Sharing the kinetic energy among the terms of the potential −2/r^(3/2) − 0.25/√r + 10r² + r⁴ in four dimensions

In the continuum in four dimensions, H = −∇² + V(r) (ħ = 1, mass ½), with V(r) = −2/r^(3/2) − 0.25/√r + 10r² + r⁴. Bound the lowest level E for ℓ = 0 and ℓ = 2 by splitting H into four one-term problems. Errors, in brackets, are relative to the kinetic energy.

Bounds are rounded outwards (lower ones down, upper ones up), and the scaled levels ε are rounded down. Errors come from the printed numbers.

Give each term a share x of T = −∇². The lowest level of a sum is at least the sum of the lowest levels, which by scaling are 16ε/x³ for −2/r^(3/2), 0.25^(4/3) ε/x^(1/3) for −0.25/√r, √10 √x ε for 10r² and x^(2/3) ε for r⁴. Each ε is the level for coefficients of unit size. It depends on λ, where the centrifugal term is (λ² − ¼)/r². For r², ε = 2 + 2λ. Validated node counts bound ε from below in the other cases. The best shares make ⟨T⟩ equal in the pieces' own ground states. Next, λ²/r² can have its own shares y, so that a piece's kinetic part is proportional to x(−d²/dr² − 1/(4r²)) + yλ²/r², and its own λ is λ√(y/x). The best y make the pieces agree on ⟨1/r²⟩ too. Moments are uncertified, as is a piece's slack, which is its energy in the true state minus its lowest level. Errors are measured from the middle of the true level's interval.

For ℓ = 0, λ = 1, and the true level has 7.4448 < E < 7.4449, ⟨T⟩ ≈ 9.91 and ⟨1/r²⟩ ≈ 5.99. With ε = −0.0178006, −0.34284, 4 and 5.39422, equal shares give −18.23 − 0.09 + 6.32 + 2.14, or E ≥ −9.9 (175%), and ⟨T⟩ ≈ 219, 0.114, 12.6 and 5.71. Shares 0.54124, 0.00876, 0.403 and 0.047 give −1.796 − 0.262 + 8.030 + 0.703, or E ≥ 6.67 (7.8%), with ⟨T⟩ ≈ 9.96, 9.97, 9.96 and 9.96, and ⟨1/r²⟩ ≈ 7.44, 6.14, 4.98 and 4.59. With both kinds of share:
term | x | y | own λ | ε | level | ⟨1/r²⟩ | share of slack
−2/r^(3/2) | 0.21 | 0.70162 | 1.8279 | −0.000993284 | −1.716 | 6.18 | 68%
−0.25/√r | 0.0088 | 0.00868 | 0.99316 | −0.343807 | −0.262 | 6.19 | 1%
10r² | 0.6812 | 0.261 | 0.61899 | 3.23797 | 8.451 | 6.19 | 18%
r⁴ | 0.1 | 0.0287 | 0.53572 | 3.90924 | 0.842 | 6.19 | 13%
This sums to E ≥ 7.31 (1.4%), so y removes 83% of the error. The radial function exp(−½(r/b)²) has ⟨H⟩ ≈ 2/b² − 1.8128/b^(3/2) − 0.229766/√b + 20b² + 6b⁴. At b = 0.465 that is 9.250 − 5.717 − 0.337 + 4.325 + 0.281, so E ≤ 7.81 (3.7%). The radial function exp(−½(r/b)^1.5) has ⟨H⟩ ≈ 1.038641/b² − 1.2/b^(3/2) − 0.197836/√b + 39.8784b² + 26.6713b⁴. At b = 0.326 that is 9.7731 − 6.4470 − 0.3465 + 4.2381 + 0.3012, so E ≤ 7.519 (0.75%).

For ℓ = 2, λ = 3, and the true level has 24.53697 < E < 24.53698, ⟨T⟩ ≈ 15.2 and ⟨1/r²⟩ ≈ 1.27. With ε = −0.0000746152, −0.200595, 8 and 12.8431, equal shares give −0.08 − 0.05 + 12.65 + 5.10, or E ≥ 17.6 (46%), and ⟨T⟩ ≈ 0.917, 0.0669, 25.3 and 13.6. Shares 0.124, 0.00427, 0.69273 and 0.179 give −0.626 − 0.195 + 21.056 + 4.079, or E ≥ 24.31 (1.5%), with ⟨T⟩ ≈ 15.1, 15.2, 15.2 and 15.2, and ⟨1/r²⟩ ≈ 1.51, 1.40, 1.27 and 1.21. With both kinds of share:
term | x | y | own λ | ε | level | ⟨1/r²⟩
−2/r^(3/2) | 0.019 | 0.146 | 8.3161 | −0.000000248613 | −0.5799 | 1.27
−0.25/√r | 0.002 | 0.00497 | 4.7292 | −0.154588 | −0.1932 | 1.27
10r² | 0.729 | 0.68503 | 2.9081 | 7.81623 | 21.1038 | 1.27
r⁴ | 0.25 | 0.164 | 2.4298 | 10.5683 | 4.1940 | 1.27
This sums to E ≥ 24.524 (0.085%), so y removes 94% of the error. The radial function r² exp(−½(r/b)²) has ⟨H⟩ ≈ 4/b² − 0.849752/b^(3/2) − 0.184291/√b + 40b² + 20b⁴. At b = 0.514 that is 15.14027 − 2.30594 − 0.25705 + 10.56784 + 1.39599, so E ≤ 24.5412 (0.028%).